Cutting a C₁₃H₁₃ radical with one hexagon into fragments: lower bounds in the extended Hubbard model

The molecule is C₁₃H₁₃, with the SMILES [CH2]C=CC(=CC=C)c1ccccc1. Its 13 carbons, numbered in that order, have one π orbital each, and the 13 bonds are 1–2–…–7, 8–9–10–11–12–13, 4–8 and 8–13. The Hamiltonian is H = −t Σ hᵢⱼ + U Σ nᵢ↑nᵢ↓ + V Σ (nᵢ − 1)(nⱼ − 1), where hᵢⱼ = Σσ (c†ᵢσ cⱼσ + h.c.) hops along a bond. Here t = 1, U = 12 and V = 1 on the bonds, so energies are in units of t.

We bound E₀, the lowest energy of this finite lattice model with 13 π electrons, using interacting pieces of at most six atoms.

Bounds are rounded outwards (lower ones down, upper ones up, after a tiny safety margin that can shift even round values). Gaps and percentages come from the printed numbers.

From above, the best determinant found gives −2.339 and a matrix-product state of bond dimension 200 gives E₀ ≤ −3.168, with a hopping energy of −6.15. For a lower bound, put xᵢ = nᵢ − 1 and qᵢ = xᵢ²/2. Since Σxᵢ = 0, the on-site terms equal 12Σqᵢ. If H is cut into pieces, E₀ is at least the sum of their lowest eigenvalues, each taken over all electron numbers N and spins S (Anderson's bound).

Start with the bonds. Each term is shared equally among those of the 13 pieces that contain it. Like pieces share a row.

piece | how many | N, S | energy ≥
−h₁₂ + 12q₁ + 6q₂ + x₁x₂ | 2 | 2, 0 | −0.47214
−h₂₃ + 6(q₂ + q₃) + x₂x₃ | 6 | 2, 0 | −0.70157
−h₃₄ + 6q₃ + 4q₄ + x₃x₄ | 4 | 2, 0 | −0.82843
−h₄₈ + 4(q₄ + q₈) + x₄x₈ | 1 | 2, 0 | −1.00001

So E₀ ≥ −2×0.47214 − 6×0.70157 − 4×0.82843 − 1.00001 = −9.46743. The pieces' ground states disagree: ⟨q₂⟩ is 0.026 in {1, 2} but 0.055 in {2, 3} (the symmetry-averaged trial state has 0.022). Moving a little of a term to the piece where it contributes the higher energy raises the sum.

The next table tunes the shares, then adds a free-electron piece that spans the whole graph (its minimum is −Σ|one-electron levels|), and then lets overlapping pieces trade terms Sᵢ·Sⱼ, xᵢxⱼ and longer hops that cancel in the sum. A piece that lies inside a larger one is dropped. A linking piece is a bond that those rings miss, with its neighbours if that makes at most six.

pieces | how many | atoms in each | equal | tuned | free piece | trades | gap/hopping energy | seconds
bonds | 13 | 2 | −9.468 | −9.121 | −9.040 | −9.040 | 95% | 0.8
stars (an atom and its neighbours) | 11 | 3–4 | −5.161 | −3.745 | −3.745 | −3.692 | 8.5% | 3.6
connected triples | 15 | 3 | −5.426 | −4.190 | −4.190 | −4.150 | 16% | 4.1
hexagons with linking pieces | 6 | 4–6 | −4.347 | −3.371 | −3.371 | −3.313 | 2.4% | 21
connected sets of four | 20 | 4 | −5.376 | −3.555 | −3.554 | −3.462 | 4.8% | 10
bonds with all their neighbours | 11 | 4–6 | −4.838 | −3.465 | −3.465 | −3.393 | 3.7% | 12

For the hexagons with linking pieces, the three steps remove 83%, 0% and 5% of the equal shares' gap.

Here is a whole certificate on the hexagons with linking pieces, with the shares from the column “tuned” rounded. Copies are images under the symmetries of H. A piece's slack is its mean in the symmetry-averaged trial state less its bound.

piece | copies | N, S | energy ≥ | slack
−h₁₂ − 0.95h₂₃ − 0.12h₃₄ + 12q₁ + 11.84q₂ + 6.41q₃ − 0.04q₄ + x₁x₂ − 0.76x₂x₃ + 1.85x₃x₄ | 2 | 3, 1/2 or 5, 1/2 | −0.566 | 0.022
−0.05h₂₃ − 0.34h₃₄ − 0.23h₄₅ − 0.17h₄₈ + 0.16q₂ + 4.66q₃ + 3.09q₄ + 0.48q₅ − 0.01q₈ + 1.76x₂x₃ + 0.14x₃x₄ − 0.7x₄x₅ − 0.32x₄x₈ | 2 | 5, 1/2 | −0.198 | 0.029
−0.31(h₃₄ + h₄₅) − 0.66h₄₈ − 0.3(h₈₉ + h₈,₁₃) + 0.45(q₃ + q₅) + 5.9q₄ + 12.37q₈ + 0.46(q₉ + q₁₃) − 0.29(x₃x₄ + x₄x₅) + 1.64x₄x₈ + 2.82(x₈x₉ + x₈x₁₃) | 1 | 6, 0 | −0.450 | 0.082
−0.7(h₈₉ + h₈,₁₃) − (h₉,₁₀ + h₁₀,₁₁ + h₁₁,₁₂ + h₁₂,₁₃) − 0.35q₈ + 11.54(q₉ + q₁₃) + 12(q₁₀ + q₁₁ + q₁₂) − 1.82(x₈x₉ + x₈x₁₃) + x₉x₁₀ + x₁₀x₁₁ + x₁₁x₁₂ + x₁₂x₁₃ | 1 | 6, 0 | −1.399 | 0.025

So E₀ ≥ −2×0.566 − 2×0.198 − 0.450 − 1.399 = −3.377. The slacks of all copies add up to 0.209, which is this certificate's gap, and 39% of that lies in the piece on {3, 4, 5, 8, 9, 13}. The best entry in the table of all the cuts gives −3.313 ≤ E₀ ≤ −3.168.